Nucleation of superconductivity at a surface in a reversing magnetic field

The linearized Ginzburg–Landau operator H = −∂²/∂x² + (−i∂/∂y − A(x))² acts in the continuum half-plane, with ∂ψ/∂x = 0 at x = 0. The field B = A′ is −1 for 0 < x < 2, 0 for 2 < x < 3 and 1 for x > 3, and A(0) = 0. Enclose E, the bottom of the spectrum.

Bounds are rounded outwards (lower ones down, upper ones up), and the least values of G and the parabolas' minima are rounded down. Gaps come from the printed numbers.

Here A = −x, −2 and x − 5 in turn. For ψ = e^(iky)f(x), the potential for f is (A − k)², with lowest level E(k).

From above, take f = 33 + 16x − 4x² on 0 < x < 5.5, and 0 elsewhere.
x | ∫f² | ∫f′² | ∫Af² | ∫A²f²
0 to 2 | 57886/15 | 512/3 | −64702/15 | 630424/105
2 to 3 | 34103/15 | 64/3 | −68206/15 | 136412/15
3 to 5.5 | 6625/3 | 2680/3 | −22625/8 | 353875/84
The best k is ⟨A⟩ ≈ −1.40136, with energy 0.1301 + 2.3152 − 1.9638, so E ≤ 0.482.

At k = −1.5, for any continuous F, expanding ∫(f′ + Ff)² ≥ 0 bounds E(k) by the least of G = F′ − F² + (A + 1.5)².
x | F | G | least
0 to 0.25 | −1.12x | 1.13 − 3x − 0.2544x² | 0.364
0.25 to 0.5 | −0.16 − 0.48x | 1.7444 − 3.1536x + 0.7696x² | 0.360
0.5 to 0.75 | −0.4 | 2.09 − 3x + x² | 0.402
0.75 to 1 | −0.58 + 0.24x | 2.1536 − 2.7216x + 0.9424x² | 0.374
1 to 1.25 | −0.7 + 0.36x | 2.12 − 2.496x + 0.8704x² | 0.360
1.25 to 1.5 | −0.75 + 0.4x | 2.0875 − 2.4x + 0.84x² | 0.373
1.5 to 1.75 | −0.75 + 0.4x | 2.0875 − 2.4x + 0.84x² | 0.377
1.75 to 2 | −0.61 + 0.32x | 2.1979 − 2.6096x + 0.8976x² | 0.380
2 to 2.25 | −0.21 + 0.12x | 0.3259 + 0.0504x − 0.0144x² | 0.366
2.25 to 2.5 | −0.21 + 0.12x | 0.3259 + 0.0504x − 0.0144x² | 0.361
2.5 to 2.75 | −0.31 + 0.16x | 0.3139 + 0.0992x − 0.0256x² | 0.393
2.75 to 3 | −0.31 + 0.16x | 0.3139 + 0.0992x − 0.0256x² | 0.381
3 to 3.25 | −1.03 + 0.4x | 11.5891 − 6.176x + 0.84x² | 0.389
3.25 to 3.5 | −1.42 + 0.52x | 10.7536 − 5.5232x + 0.7296x² | 0.360
3.5 to 3.75 | −1.7 + 0.6x | 9.96 − 4.96x + 0.64x² | 0.360
3.75 to 4 | −1.85 + 0.64x | 9.4675 − 4.632x + 0.5904x² | 0.382
above 4 | −2.89 + 0.9x | 4.7979 − 1.798x + 0.19x² | 0.544
The boundary term has the right sign, as F(0) = 0 ≥ 0, so E(−1.5) ≥ 0.360, against an uncertified estimate of 0.448.

Outside −4.5 ≤ k ≤ 2.5, |A − k| ≥ 2.5 for 0 ≤ x ≤ 3. Any zero of A − k then has 2.5 magnetic lengths of uniform field on each side. Cut out with Neumann ends, that oscillator starts above 0.98|B|, and the potential is higher everywhere else, so E(k) ≥ 0.98. In between, E(k) − k² is a minimum of functions linear in k, so it's concave and lies above its chords. Fine step potentials bound E(k) at each node:
k | E(k) ≥ | parabola below E back to the last node (rounded) | its minimum
−4.5 | 7.673 | – | –
−1.7 | 0.463 | k² + 3.6250k + 3.7355 | 0.450 at −1.81
−1.53 | 0.447 | k² + 3.1359k + 2.9040 | 0.445 at −1.57
−1.48 | 0.448 | k² + 3.0300k + 2.7420 | 0.446 at −1.515
−1.4 | 0.452 | k² + 2.9300k + 2.5940 | 0.447 at −1.465
−1.3 | 0.463 | k² + 2.8100k + 2.4260 | 0.452 at −1.4
−1 | 0.502 | k² + 2.4300k + 1.9320 | 0.455 at −1.22
−0.3 | 0.720 | k² + 1.6114k + 1.1134 | 0.464 at −0.81
0.7 | 0.999 | k² − 0.1210k + 0.5937 | 0.590 at 0.06
1.6 | 0.999 | k² − 2.3000k + 2.1190 | 0.796 at 1.15
2.5 | 0.999 | k² − 4.1000k + 4.9990 | 0.796 at 2.05
The weakest stretch, −1.7 to −1.53, gives E ≥ 0.445.

Finite elements at k = −1.518 give E ≤ 0.447552. Adding nodes where the bound is weakest, with each E(k) bounded to five places:
nodes | weakest k | lower | gap/max abs(B) | seconds
2 | −0.52 | −8.2 | 8.6 | 0.7
4 | −1.73 | −0.03 | 0.48 | 1
7 | −1.38 | 0.359 | 0.089 | 2
11 | −1.57 | 0.4461 | 0.0015 | 2
14 | −1.50 | 0.447495 | 5.7e-5 | 3
With 14 nodes, the parabolas stay above the unrounded upper bound outside [−1.57, −1.48], so any minimizing k lies there.

At k = −1.518, ⟨x⟩ ≈ 2.26, ⟨(A − k)²⟩ ≈ 0.288 and E″ ≈ 0.84, and the regions hold 0.4193, 0.3202 and 0.2605 of the state (uncertified). The band dips at least 0.552 below the bulk Landau level 1.